The Neumann gap of a polyomino of 18 squares

· A · · · · ·
· B · · C · ·
D E F · G H I
J K L M N O ·
· · P · Q R ·

With ∂ψ/∂n = 0 on the boundary of these 18 unit squares, the continuum −∇² has λ₁ = 0. Bound λ₂. Refine the bounds with high-order elements.

Bounds are rounded outwards (lower ones down, upper ones up). Widths come from the printed bounds.

Let m be the mean of ψ on a square. Over adjacent pairs, Σ(m − m′)² ≤ ∫|∇ψ|², and the variance within the squares is at most ∫|∇ψ|²/π². Adding the variances between and within them gives 1/λ₂ ≤ 1/a + 1/π², where a is the gap of the squares' graph Laplacian.

Dropping DJ, EK, HO and QR leaves a tree. Join every pair of squares by its path. By Cauchy–Schwarz, 18/a is at most the largest total length of the paths through one link.

link | smaller side | sizes | each side's summed distances to it | total length
LM | ABDEFJKLP | 9, 9 | 17, 20 | 9×9 + 9×17 + 9×20 = 414
MN | CGHINOQR | 8, 10 | 12, 26 | 8×10 + 10×12 + 8×26 = 408
FL | ABDEF | 5, 13 | 8, 33 | 5×13 + 13×8 + 5×33 = 334
EF | ABDE | 4, 14 | 4, 46 | 4×14 + 14×4 + 4×46 = 296
GN | CGHI | 4, 14 | 4, 40 | 4×14 + 14×4 + 4×40 = 272
BE | AB | 2, 16 | 1, 61 | 2×16 + 16×1 + 2×61 = 170
GH | HI | 2, 16 | 1, 55 | 2×16 + 16×1 + 2×55 = 158
NO | OR | 2, 16 | 1, 45 | 2×16 + 16×1 + 2×45 = 138
KL | JK | 2, 16 | 1, 43 | 2×16 + 16×1 + 2×43 = 134
AB | A | 1, 17 | 0, 77 | 17 + 77 = 94
HI | I | 1, 17 | 0, 71 | 17 + 71 = 88
DE | D | 1, 17 | 0, 63 | 17 + 63 = 80
OR | R | 1, 17 | 0, 61 | 17 + 61 = 78
JK | J | 1, 17 | 0, 59 | 17 + 59 = 76
CG | C | 1, 17 | 0, 57 | 17 + 57 = 74
NQ | Q | 1, 17 | 0, 47 | 17 + 47 = 64
LP | P | 1, 17 | 0, 45 | 17 + 45 = 62

So a ≥ 1/23 and λ₂ ≥ 0.0432. The full Laplacian has the diagonal (1, 2, 1, 2, 4, 2, 3, 3, 1, 2, 3, 4, 2, 4, 3, 1, 2, 2). With 0.0806 taken off it, the pivots are 0.919, 0.832, 0.919, 1.92, 2.20, 1.46, 1.83, 2.37, 0.498, 1.24, 0.932, 0.856, 0.752, 1.81, 1.02, −4.85, 1.43, 0.0015. Only P's is negative, so a > 0.0806 and λ₂ ≥ 0.0799. From above, try a bilinear ψ with these corner values:

  ·  22  22   ·   ·   ·   ·   ·
  ·  21  21   · −19 −19   ·   ·
 18  18  16  13 −18 −18 −20 −20
 18  17  13   6 −11 −17 −19 −20
 18  16  11   5 −10 −16 −17   ·
  ·   ·   8   9 −15 −15 −17   ·

Summed from A to R, ∫|∇ψ|² = (6 + 106 + 6 + 4 + 82 + 316 + 186 + 30 + 4 + 16 + 136 + 268 + 1540 + 222 + 28 + 88 + 114 + 16)/6 = 528, ∫ψ² = (16644 + 13048 + 12324 + 11344 + 9256 + 5338 + 9300 + 12336 + 14044 + 10720 + 7378 + 2890 + 994 + 6672 + 10726 + 2482 + 7104 + 9514)/36 = 27019/6 and ∫ψ = −3/2. Without its mean, ψ gives λ₂ ≤ 0.118. On triangles of diameter h, Crouzeix–Raviart elements with Liu's correction, and conforming linear ones, give these lower and upper bounds:

h | edges | lower | upper | width/upper | time
1 | 123 | 0.088 | 0.119 | 26% | 7 ms
1/2 | 462 | 0.096 | 0.109 | 12% | 10 ms
1/4 | 1788 | 0.0994 | 0.1043 | 4.7% | 30 ms
1/8 | 7032 | 0.1007 | 0.1027 | 1.9% | 0.2 s (also bounding λ₃ to λ₆)

The finest mesh also proves λ₃ ≥ ρ = 0.485. For a normalized trial state u of energy Λ < ρ and a field σ with div σ = −Λu and σ·n = 0 on the walls, let η² = ∫|σ − ∇u|². Lehmann–Goerisch gives 1/λ₂ ≤ 1/Λ + ρη²/(Λ²(ρ − Λ)).

degree | triangles | η² | lower | upper Λ | width/upper | time
2 | 72 | 0.0039 | 0.0996 | 0.10442 | 4.6% | 10 ms
3 | 288, graded | 4.9×10⁻⁵ | 0.101703 | 0.1017655 | 0.061% | 30 ms
4 | 504, graded | 1.4×10⁻⁶ | 0.1017294 | 0.10173121 | 0.0018% | 70 ms